Cutting a C₂₀H₁₆ hydrocarbon with three hexagons into fragments: lower bounds in the Hubbard model

The molecule is C₂₀H₁₆, with the SMILES C=Cc1ccc(C=Cc2ccc3ccccc3c2)cc1. Its 20 carbons, numbered in that order, have one π orbital each, and the 22 bonds are 1–2–…–18, 19–20, 3–20, 6–19, 9–18 and 12–17. The Hamiltonian is H = −t Σ hᵢⱼ + U Σ nᵢ↑nᵢ↓, where hᵢⱼ = Σσ (c†ᵢσ cⱼσ + h.c.) hops along a bond. Here t = 1 and U = 4, so energies are in units of t.

We bound E₀, the lowest energy of this finite lattice model with 20 π electrons, using interacting pieces of at most six atoms.

Bounds are rounded outwards (lower ones down, upper ones up, after a tiny safety margin that can shift even round values), unless marked “about”. Gaps and percentages come from the printed numbers.

From above, the best determinant found, which breaks spin symmetry with |n↑ − n↓| up to 0.87, gives −10.187 and a matrix-product state of bond dimension 300 gives E₀ ≤ −12.583, with a hopping energy of −21.5. For a lower bound, put xᵢ = nᵢ − 1 and qᵢ = xᵢ²/2. Since Σxᵢ = 0, the on-site terms equal 4Σqᵢ. If H is cut into pieces, E₀ is at least the sum of their lowest eigenvalues, each taken over all electron numbers N and spins S (Anderson's bound).

Start with the bonds. Each term is shared equally among those of the 22 pieces that contain it. Like pieces share a row.

piece | how many | N, S | energy ≥
−h₁₂ + 4q₁ + 2q₂ | 1 | 2, 0 | −1.0001
−h₂₃ + 2q₂ + (4/3)q₃ | 13 | 2, 0 | −1.3334
−h₄₅ + 2(q₄ + q₅) | 7 | 2, 0 | −1.2361
−h₁₂,₁₇ + (4/3)(q₁₂ + q₁₇) | 1 | 2, 0 | −1.4416

So E₀ ≥ −1.0001 − 13×1.3334 − 7×1.2361 − 1.4416 = −28.4286. The pieces' ground states disagree: ⟨q₂⟩ is 0.100 in {1, 2} but 0.154 in {2, 3} (the symmetry-averaged trial state has 0.098). Moving a little of a term to the piece where it contributes the higher energy raises the sum.

The next table tunes the shares, then adds a free-electron piece that spans the whole graph (its minimum is −Σ|one-electron levels|), and then lets overlapping pieces trade terms Sᵢ·Sⱼ, xᵢxⱼ and longer hops that cancel in the sum. A piece that lies inside a larger one is dropped. A linking piece is a bond that those rings miss, with its neighbours if that makes at most six.

pieces | how many | atoms in each | equal | tuned | free piece | trades | gap/hopping energy | seconds
bonds | 22 | 2 | −28.43 | −28.34 | −21.88 | −21.88 | 43% | 3.0
stars (an atom and its neighbours) | 19 | 3–4 | −17.30 | −15.10 | −15.10 | −15.01 | 11% | 3.8
connected triples | 29 | 3 | −18.87 | −16.93 | −16.75 | −16.72 | 19% | 7.9
hexagons with linking pieces | 7 | 4–6 | −15.76 | −14.53 | −14.52 | −14.27 | 7.8% | 8.6
connected sets of four | 42 | 4 | −18.38 | −14.76 | −14.76 | −14.15 | 7.3% | 31
bonds with all their neighbours | 21 | 4–6 | −16.97 | −14.41 | −14.41 | −13.83 | 5.8% | 27

For the bonds with all their neighbours, the three steps remove 58%, 0% and 13% of the equal shares' gap. The connected sets of four end above the hexagons with linking pieces, although the latter have up to six atoms. Without the free piece, the tuned bonds do worse than simply dropping U, which gives about −27.00.

Here is a whole certificate on the hexagons with linking pieces, with the shares from the column “tuned” rounded. One piece is left with no terms. A piece's slack is its mean in the trial state less its bound.

piece | copies | N, S | energy ≥ | slack
−(h₁₂ + h₂₃) − 0.3(h₃₄ + h₃,₂₀) + 4(q₁ + q₂) + 2.6q₃ + 0.1(q₄ + q₂₀) | 1 | 5, 1/2 | −1.646 | 0.120
−0.7(h₃₄ + h₃,₂₀) − (h₄₅ + h₁₉,₂₀) − 0.5(h₅₆ + h₆,₁₉) + 1.4q₃ + 3.9(q₄ + q₂₀) + 3.7(q₅ + q₁₉) + 0.3q₆ | 1 | 6, 0 | −2.855 | 0.227
−0.5(h₅₆ + h₆,₁₉ + h₇₈) − h₆₇ + 0.3(q₅ + q₁₉) + 3.7q₆ + 3.5q₇ + 0.5q₈ | 1 | 5, 1/2 | −1.592 | 0.253
−0.5(h₇₈ + h₉,₁₈) − h₈₉ − 0.7h₉,₁₀ + 0.5q₇ + 3.5q₈ + 3.9q₉ + 0.8q₁₀ − 0.1q₁₈ | 1 | 5, 1/2 | −1.764 | 0.283
−0.3h₉,₁₀ − 0.5(h₉,₁₈ + h₁₂,₁₇) − (h₁₀,₁₁ + h₁₁,₁₂ + h₁₇,₁₈) + 0.1q₉ + 3.2q₁₀ + 4q₁₁ + 2.1(q₁₂ + q₁₇) + 4.1q₁₈ | 1 | 6, 0 | −2.964 | 0.569
−(h₁₂,₁₃ + h₁₃,₁₄ + h₁₄,₁₅ + h₁₅,₁₆ + h₁₆,₁₇) − 0.5h₁₂,₁₇ + 1.9(q₁₂ + q₁₇) + 4(q₁₃ + q₁₄ + q₁₅ + q₁₆) | 1 | 6, 0 | −3.715 | 0.501

So E₀ ≥ −1.646 − 2.855 − 1.592 − 1.764 − 2.964 − 3.715 = −14.536. The slacks add up to 1.953, which is this certificate's gap, and 29% of that lies in the piece on {9, 10, 11, 12, 17, 18}. The best entry in the table of all the cuts gives −13.83 ≤ E₀ ≤ −12.583.